A band-filling lower bound for the infinite-U Hubbard model on the triangular bilayer at n = 5/8

Spin-½ electrons move on an infinite two-dimensional lattice with sites A and B in each cell, and the operators c are projected so that no site is doubly occupied. Each cell's bonds, with the far end's cell offset in brackets, are of two types:
  α: A–A(1,0), B–B(1,0), A–A(0,1), B–B(0,1), A–A(1,1), B–B(1,1), with t = 1
  β (between the layers): A–B, with t = 2
Each site has seven bonds.

  H = −Σ_bonds t T_ij,

with T_ij = Σ_σ (c†_iσ c_jσ + h.c.) and n_i = n_i↑ + n_i↓. There are n = 5/8 electrons per site, or 5/4 per cell, and e is the ground-state energy per site. How well does Pauli's principle for the projected operators bound e?

Bounds are rounded outwards (lower ones down, upper ones up), and a tiny safety margin can shift even round values. Gaps and percentages come from the printed numbers.

All sites are equivalent, so a ground state averaged over lattice symmetries and spin rotations has ⟨n_iσ⟩ = 5/16. The projected operators obey {c_iσ, c†_jσ} = δ_ij (1 − n_i,−σ), so a level ε of the hopping matrix holds at most 11/16 of an electron of each spin. For any μ,
  e ≥ 0.625μ + 2 avg f(ε), with f = min(0, τ) and τ = (11/16)(ε − μ),
where avg is the mean over the levels.

At wave vector k the levels solve ε² + (4 cos k₁ + 4 cos k₂ + 4 cos(k₁ + k₂))ε + 2 + 4 cos k₁ + 4 cos k₂ + 2 cos 2k₁ + 4 cos(k₁ + k₂) + 4 cos(k₁ − k₂) + 2 cos 2k₂ + 4 cos(2k₁ + k₂) + 4 cos(k₁ + 2k₂) + 2 cos(2k₁ + 2k₂) = 0. Let w sum the products of t over the walks of j steps from A to each site. By j:
    1: 2 on B; 1 on A(−1,−1), A(−1,0), A(0,−1), A(0,1), A(1,0), A(1,1). Σw² = 10.
    2: 10 on A; 4 on 6 sites; 2 on 12 sites; 1 on 6 sites. Σw² = 250.
    3: 44 on B; 27 on 6 sites; 12 on 13 sites including the start; 6 on 18 sites; 3 on 12 sites; 1 on 6 sites. Σw² = 8944.
    4: 250 on A; 152 on 6 sites; 108 on 6 sites; 96 on 7 sites; 58 on 6 sites; 48 on 12 sites; 24 on 12 sites; 16 on 12 sites; 12 on 6 sites; 8 on 6 sites; 6 on 6 sites; 4 on 12 sites; 1 on 6 sites. Σw² = 395098.
    5: 1412 on B; 1020 on 6 sites; 840 on A; 760 on 6 sites; 640 on 6 sites; 460 on 6 sites; 440 on 6 sites; 420 on 6 sites; 240 on 12 sites; 160 on 12 sites; 120 on 6 sites; 115 on 6 sites; 60 on 6 sites; 40 on 18 sites; 35 on 12 sites; 20 on 6 sites; 10 on 18 sites; 5 on 12 sites; 1 on 6 sites. Σw² = 19588300.
    6: 8944 on A; 6672 on 6 sites; 6240 on B; 5760 on 6 sites; 4680 on 6 sites; 3600 on 6 sites; 3375 on 6 sites; 3360 on 6 sites; 1920 on 12 sites; 1650 on 12 sites; 1250 on 6 sites; 1060 on 6 sites; 690 on 6 sites; 510 on 12 sites; 480 on 6 sites; 420 on 12 sites; 240 on 6 sites; 216 on 6 sites; 120 on 12 sites; 90 on 12 sites; 66 on 12 sites; 60 on 12 sites; 30 on 6 sites; 20 on 6 sites; 15 on 12 sites; 12 on 6 sites; 6 on 12 sites; 1 on 6 sites. Σw² ≈ 1033900000.
The moment M_j = avg ε^j is (−1)^j w at the start, and M_2j = Σw². These and longer walks give M_1 = 0, M_2 = 10, M_3 = −12, M_4 = 250, M_5 = −840, M_6 = 8944, M_7 = −47040 and M_8 = 395098. Numbers marked ≈ are rounded from exact fractions, which the later steps use.

A site's |t| add up to 8, so x = ε/8 lies in [−1, 1], and any polynomial p(x) ≤ f there gives a bound. It suffices that p ≤ 0 and p ≤ τ, which exact root isolation confirms. The mean of x^j is M_j/8^j, shown rounded where it is long.
  μ = −0.3: τ = 0.6875ε + 0.20625, p = −3.46x² + 2.49x − 0.449, and −0.1875 + 2(−0.449 − 3.46 × 0.15625) gives e ≥ −2.1668.
  μ = −0.1: τ = 0.6875ε + 0.06875, p = 2.281x⁴ + 0.076x³ − 4.596x² + 2.639x − 0.402, and −0.0625 + 2(−0.402 − 4.596 × 0.15625 + 0.076 × (−3/128) + 2.281 × 0.061035) gives e ≥ −2.0279.
  μ = −0.5: τ = 0.6875ε + 0.34375, p = −11.419x⁶ − 6.976x⁵ + 12.173x⁴ + 4.683x³ − 6.844x² + 1.786x − 0.139, and −0.3125 + 2(−0.139 − 6.844 × 0.15625 + 4.683 × (−3/128) + 12.173 × 0.061035 − 6.976 × (−0.025635) − 11.419 × 0.034119) gives e ≥ −1.8844.
For the last, with each entry rounded from its exact value:
ε | τ | f | p
−8 | −5.156 | −5.156 | −5.722
−6 | −3.781 | −3.781 | −3.829
−4 | −2.406 | −2.406 | −2.528
−2 | −1.031 | −1.031 | −1.035
0 | 0.344 | 0 | −0.139
2 | 1.719 | 0 | −0.009
4 | 3.094 | 0 | −0.007
6 | 4.469 | 0 | −0.510
8 | 5.844 | 0 | −6.736

Upper bounds come from trial states. Uncorrelated sites, filled at random, have energy 0. A Fermi sea with one fixed spin direction on each site (a net spin of 0.31 per site) gives e ≤ −1.2137. Separate strips holding 5/7 of the bonds, in matrix-product states of bond dimension 50, give e ≤ −1.1766. A gap is the distance from a lower bound to −1.2137, relative to the energy 1.2137 gained over the uncorrelated sites.

Higher degrees use longer walks:
highest degree allowed | μ | lower bound | gap | seconds
2 | −0.3 | −2.1668 | 79% | 0.1
4 | −0.1 | −2.0279 | 67% | 0.1
6 | −0.5 | −1.8844 | 55% | 0.1
8 | −0.39 | −1.8462 | 52% | 0.1
12 | −0.25 | −1.7940 | 48% | 0.2
16 | −0.22 | −1.7758 | 46% | 0.6
24 | −0.18 | −1.7549 | 45% | 0.7

Without the projection, the degree-24 bound on the free band is −2.3549, a gap of 94%. The table's last row closes 53% of that.

Anderson's bound instead spreads one cell of H − μN over equivalent terms of an operator h on the sites A00 A01 B01 A02 A11 A12, numbered from 1, and takes its lowest level over all particle numbers. Sites are named by position, so B10 is site B of cell (1,0). The best weights, at μ = 1.94, round to
  h = −2.79(T_12 + T_24)/2 − 0.21(T_15 + T_46)/2 − 2.82(T_25 + T_26)/2 − 0.18 T_56 − 2 T_23 − 0.48(n_1 + n_4)/2 − 2.29 n_2 − 0.31 n_3 − 0.8(n_5 + n_6)/2.
With 0, 1, 2, … electrons the lowest levels are about 0.00, −4.94, −6.256, −6.299, −6.300, −6.20, −3.88. The proved minimum gives e ≥ [−6.3005 + 1.94 × 1.25]/2 ≥ −1.9378. A separate certificate, not shown, has less rounded coefficients, and its own minimum over all particle numbers gives −1.9375.
Below, n varies, and new upper bounds are from mean-field states.
n | no projection | degree 24 | cluster | upper bound
1/8 | −0.8464 | −0.8367 | −1.0001 | −0.7083
1/4 | −1.4271 | −1.3640 | −1.7584 | −1.0649
1/2 | −2.1481 | −1.8048 | −2.1212 | −1.2631
5/8 | −2.3549 | −1.7549 | −1.9375 | −1.2137
3/4 | −2.4813 | −1.5555 | −1.5933 | −0.9940
7/8 | −2.5455 | −1.0299 | −0.8996 | −0.5539
The cluster beats the degree-24 bound at n = 7/8.

Result: −1.7549 ≤ e ≤ −1.2137, a gap of 45%. The lower bound comes from band filling at degree 24, by a separate certificate that is not shown.